Temple's inequality by Wick ordering in two dimensions

(a) A particle in two dimensions has H = −∇² + V with V = x⁴/5 + x²y²/5 + y⁴/2 + x² (ħ²/2m = 1). E₀ is its lowest energy. Enclose E₀ from the mean and variance of H in a Gaussian.
(b) As in (a), with V = x⁴/5 + x²y²/5 + y⁴/2 + x² + y².
(c) As in (a), with V = x⁴/5 + x²y²/5 + y⁴/2 + x² + 4y².

Bounds are rounded outwards (lower ones down, upper ones up), and energy variances are rounded up. Gaps and percentages come from the rounded numbers as printed.

(a) The ground state is unchanged by every reversal of coordinates that keeps V; let E₁ be the next such level. With V₀ = 16x²/9 + 16y²/9,
  V − V₀ = (1/5)(x² + y²/2 − 35/18)² + (9/20)(y² − 125/81)² − 2665/1458
V₀'s first such excited state is the one that grows as x² times its Gaussian, at 4/3 + 4/3 + 8/3 + 8/3 = 8, so E₁ ≥ 8 − 2665/1458 > 61/10 = ρ. If E₁ ≥ ρ, then (H − E₀)(H − ρ) ≥ 0, so a state of mean energy η < ρ and variance σ² gives Temple's bounds η − σ²/(ρ − η) ≤ E₀ ≤ η.

If a Gaussian φ² gives x the variance α, the Wick powers :x²: = x² − α, :x³: = x³ − 3αx and :x⁴: = x⁴ − 6αx² + 3α² are orthogonal, with ⟨(:xⁿ:)²⟩ = n!αⁿ. Mixed powers are their products. In them, the constant term of Hφ/φ is η and the rest gives σ².

Take φ = e^(−x²/2 − y²/2), with variances (1/2, 1/2). Then
  Hφ/φ = x⁴/5 + x²y²/5 + y⁴/2 − y² + 2
    = (1/5):x⁴: + (1/5):x²y²: + (1/2):y⁴: + (7/10):x²: + (3/5):y²: + 83/40
  σ² = (1/5)²(3/2) + (1/5)²(1/4) + (1/2)²(3/2) + (7/10)²(1/2) + (3/5)²(1/2) ≤ 0.87
with 43% of that from :y⁴:. So η = 83/40 and E₀ ≥ 83/40 − 0.87/(61/10 − 83/40) = 11971/6440 > 1.858.

Take φ = e^(−5x²/8 − 5y²/8), with variances (2/5, 2/5). Then
  Hφ/φ = x⁴/5 + x²y²/5 + y⁴/2 − 9x²/16 − 25y²/16 + 5/2
    = (1/5):x⁴: + (1/5):x²y²: + (1/2):y⁴: − (1/400):x²: − (113/400):y²: + 1009/500
  σ² = (1/5)²(384/625) + (1/5)²(64/625) + (1/2)²(384/625) + (1/400)²(8/25) + (113/400)²(8/25) ≤ 0.208
with 74% of that from :y⁴:. So η = 1009/500 and E₀ ≥ 1009/500 − 0.208/(61/10 − 1009/500) > 1.967.

So 1.967 ≤ E₀ ≤ 2.018, a gap of 2.6% of the zero-point energy. Numerically (uncertified) E₀ ≈ 1.9962. On the same scale the lower bounds 1.858 and 1.967 miss it by 6.9% and 1.5%, and the upper bounds 2.075 and 2.018 by 3.9% and 1.1%.

(b) With V₀ = 9x²/4 + 9y²/4,
  V − V₀ = (1/5)(x² + y²/2 − 25/8)² + (9/20)(y² − 25/36)² − 625/288
V₀'s first such excited state is the one that grows as x² times its Gaussian, at 3/2 + 3/2 + 3 + 3 = 9, so E₁ ≥ 9 − 625/288 > 34/5 = ρ.

Take φ = e^(−3x²/4 − 3y²/4), with variances (1/3, 1/3). Then
  Hφ/φ = x⁴/5 + x²y²/5 + y⁴/2 − 5x²/4 − 5y²/4 + 3
    = (1/5):x⁴: + (1/5):x²y²: + (1/2):y⁴: − (47/60):x²: − (11/60):y²: + 109/45
  σ² = (1/5)²(8/27) + (1/5)²(4/81) + (1/2)²(8/27) + (47/60)²(2/9) + (11/60)²(2/9) ≤ 0.232
with 59% of that from :x²:. So η = 109/45 and E₀ ≥ 109/45 − 0.232/(34/5 − 109/45) > 2.3692.

Take φ = e^(−2x²/3 − 3y²/4), with variances (3/8, 1/3). Then
  Hφ/φ = x⁴/5 + x²y²/5 + y⁴/2 − 7x²/9 − 5y²/4 + 17/6
    = (1/5):x⁴: + (1/5):x²y²: + (1/2):y⁴: − (47/180):x²: − (7/40):y²: + 461/192
  σ² = (1/5)²(243/512) + (1/5)²(1/16) + (1/2)²(8/27) + (47/180)²(9/32) + (7/40)²(2/9) ≤ 0.122
with 61% of that from :y⁴:. So η = 461/192 and E₀ ≥ 461/192 − 0.122/(34/5 − 461/192) > 2.3733.

So 2.3733 ≤ E₀ ≤ 2.4011, a gap of 1.2% of the zero-point energy. Numerically (uncertified) E₀ ≈ 2.38865. On the same scale the lower bounds 2.3692 and 2.3733 miss it by 0.81% and 0.64%, and the upper bounds 2.4223 and 2.4011 by 1.4% and 0.52%.

(c) With V₀ = 9x²/4 + 4y²,
  V − V₀ = (1/5)(x² + y²/2 − 25/8)² + (9/20)(y² + 25/36)² − 625/288
V₀'s first such excited state is the one that grows as x² times its Gaussian, at 3/2 + 2 + 3 + 3 = 19/2, so E₁ ≥ 19/2 − 625/288 > 73/10 = ρ.

Take φ = e^(−3x²/5 − 11y²/10), with variances (5/12, 5/22). Then
  Hφ/φ = x⁴/5 + x²y²/5 + y⁴/2 − 11x²/25 − 21y²/25 + 17/5
    = (1/5):x⁴: + (1/5):x²y²: + (1/2):y⁴: + (29/275):x²: − (247/3300):y²: + 31231/9680
  σ² = (1/5)²(625/864) + (1/5)²(625/17424) + (1/2)²(1875/29282) + (29/275)²(25/72) + (247/3300)²(25/242) ≤ 0.0509
with 57% of that from :x⁴:. So η = 31231/9680 and E₀ ≥ 31231/9680 − 0.0509/(73/10 − 31231/9680) > 3.2138.

So 3.2138 ≤ E₀ ≤ 3.2264, a gap of 0.39% of the zero-point energy. Numerically (uncertified) E₀ ≈ 3.22247. On the same scale the lower bound misses it by 0.27%, and the upper by 0.12%.